How much charge puts BH⁵⁺'s 3dδ level at −2?

An electron in ℝ³ has H = −½Δ − λ(5/r_A + 1/r_B) in atomic units, with A and B fixed 1.5 apart. 3dδ is the lowest level with axial angular momentum 2. We enclose the coupling λ at which its energy is −2.

Bounds are rounded outwards (lower ones down, upper ones up), and the denominator ⟨P·WP⟩ is rounded down. Gaps come from the printed bounds.

Put ξ = (r_A+r_B)/1.5, η = (r_B−r_A)/1.5 and ψ = (x+iy)²e^(−1.5ξ)P(ξ,η), with AB along z. Times 2r_Ar_B, the equation becomes LP = λWP, with W = 9ξ + 6η ≥ 3 and
LP = −(ξ²−1)(P_ξξ − 3P_ξ) − 6ξ(P_ξ − 1.5P) − (1−η²)(P_ηη − 2.25P) + 6ηP_η.
L is symmetric for the weight [(ξ²−1)(1−η²)]²e^(−3ξ), under which ξ and η are independent, with ⟨ξ⟩ = 47/21, ⟨ξ²⟩ = 115/21, ⟨η²⟩ = 1/7, ⟨η⁴⟩ = 1/21, ⟨η⁶⟩ = 5/231, ⟨η⁸⟩ = 5/429 and ⟨η¹⁰⟩ = 1/143.

λ is the lowest eigenvalue of this problem, and Temple's bound needs a floor ρ under the second. The values of 1/λ are the eigenvalues of the attraction relative to −½Δ + 2. For one charge Z they are (1/2)Z times 1/3 (once), 1/4, 1/5, …, from hydrogen's levels at m = 2. By Weyl's inequality, the sum's second is at most A's second plus B's first. So 1/λ₂ ≤ (5/2)(1/4) + (1/2)(1/3), and ρ = 24/19 will do. Adding the two top ones already gives λ ≥ 1.

L acts as
L(1) = 2.25 + 9ξ − 2.25η²,
L(η) = 8.25η + 9ξη − 2.25η³,
L(η²) = −2 + 16.25η² + 9ξη² − 2.25η⁴,
L(η³) = −6η + 26.25η³ + 9ξη³ − 2.25η⁵,
so P = 7 + 8η + 5η² + 2η³ has LP = 5.75 + 63ξ + 54η + 72ξη + 65.5η² + 45ξη² + 34.5η³ + 18ξη³ − 11.25η⁴ − 4.5η⁵ and WP = 63ξ + 42η + 72ξη + 48η² + 45ξη² + 30η³ + 18ξη³ + 12η⁴.
Then ⟨P·LP⟩/⟨P·WP⟩ ≈ 1630.104/1558.463, the mean, is between 1.04596 and 1.04597, so λ ≤ 1.04597. The residual f = LP − 1.05WP is
5.75 − 3.15ξ + 9.9η − 3.6ξη + 15.1η² − 2.25ξη² + 3η³ − 0.9ξη³ − 23.85η⁴ − 4.5η⁵.
Averaged over η, f² is about 61.629 − 58.650ξ + 14.366ξ², and its exact coefficients give ⟨f²⟩ ≤ 9.04. The variance is at most ⟨f²/W⟩/⟨P·WP⟩, and W ≥ 3 puts that under 9.04/(3×1558.463) ≤ 0.00194. Temple's bound, mean − variance/(ρ − mean), is λ ≥ 1.04596 − 0.00194/(24/19 − 1.04597) ≥ 1.0370.

Goerisch's device recovers what W ≥ 3 wastes: for any polynomial w, ⟨f²/W⟩ ≤ 2⟨fw⟩ − ⟨Ww²⟩ + ⟨(f−Ww)²⟩/3. From 3.02 at w = 0, the best w of degrees (0,1) in ξ and η gives 2.18 (λ ≥ 1.03951), (1,2) gives 0.769 (λ ≥ 1.04368), (1,4) gives 0.561 (λ ≥ 1.04430), (2,6) gives 0.404 (λ ≥ 1.04476) and (4,8) gives 0.374 (λ ≥ 1.04485).

At w = 0, dropping any term but the 7 from 7 + 8η + 5η² + 2η³ leaves [0.34, 1.10] without 8η, [0.83, 1.06] without 5η² and [1.023, 1.047] without 2η³.

Lehmann's method maximizes Temple's bound over all P of given degrees in ξ and η, still with ρ = 24/19. The small w has the same degrees as P, and the large w, which the gap refers to, one more in ξ and two more in η. Each row raises whichever degree turns out to help more.
degrees | λ ≥ (small w) | λ ≥ (large w) | λ ≤ | gap/λ | time
(0,0) | 0.459 | 0.973 | 1.096 | 12% | 1 ms
(0,1) | 0.977 | 1.033 | 1.052 | 1.8% | 2 ms
(0,2) | 1.0329 | 1.0429 | 1.0463 | 0.33% | 3 ms
(0,3) | 1.0402 | 1.0444 | 1.0459 | 0.14% | 4 ms
(1,3) | 1.04471 | 1.04527 | 1.04551 | 0.023% | 10 ms
(1,4) | 1.04509 | 1.04537 | 1.04549 | 0.011% | 20 ms
(2,4) | 1.045407 | 1.045454 | 1.045474 | 0.0019% | 40 ms
(3,4) | 1.0454486 | 1.0454662 | 1.0454727 | 0.00062% | 70 ms
(3,5) | 1.0454637 | 1.0454694 | 1.0454724 | 0.00029% | 0.1 s

By scaling, charges 5 and 1 at the distance 1.5λ have the energy (−2)/λ². By the virial theorem, distance times energy falls as they part, so BH⁵⁺ at 1.5 has 3dδ above (−2)/1.045469 ≥ −1.914.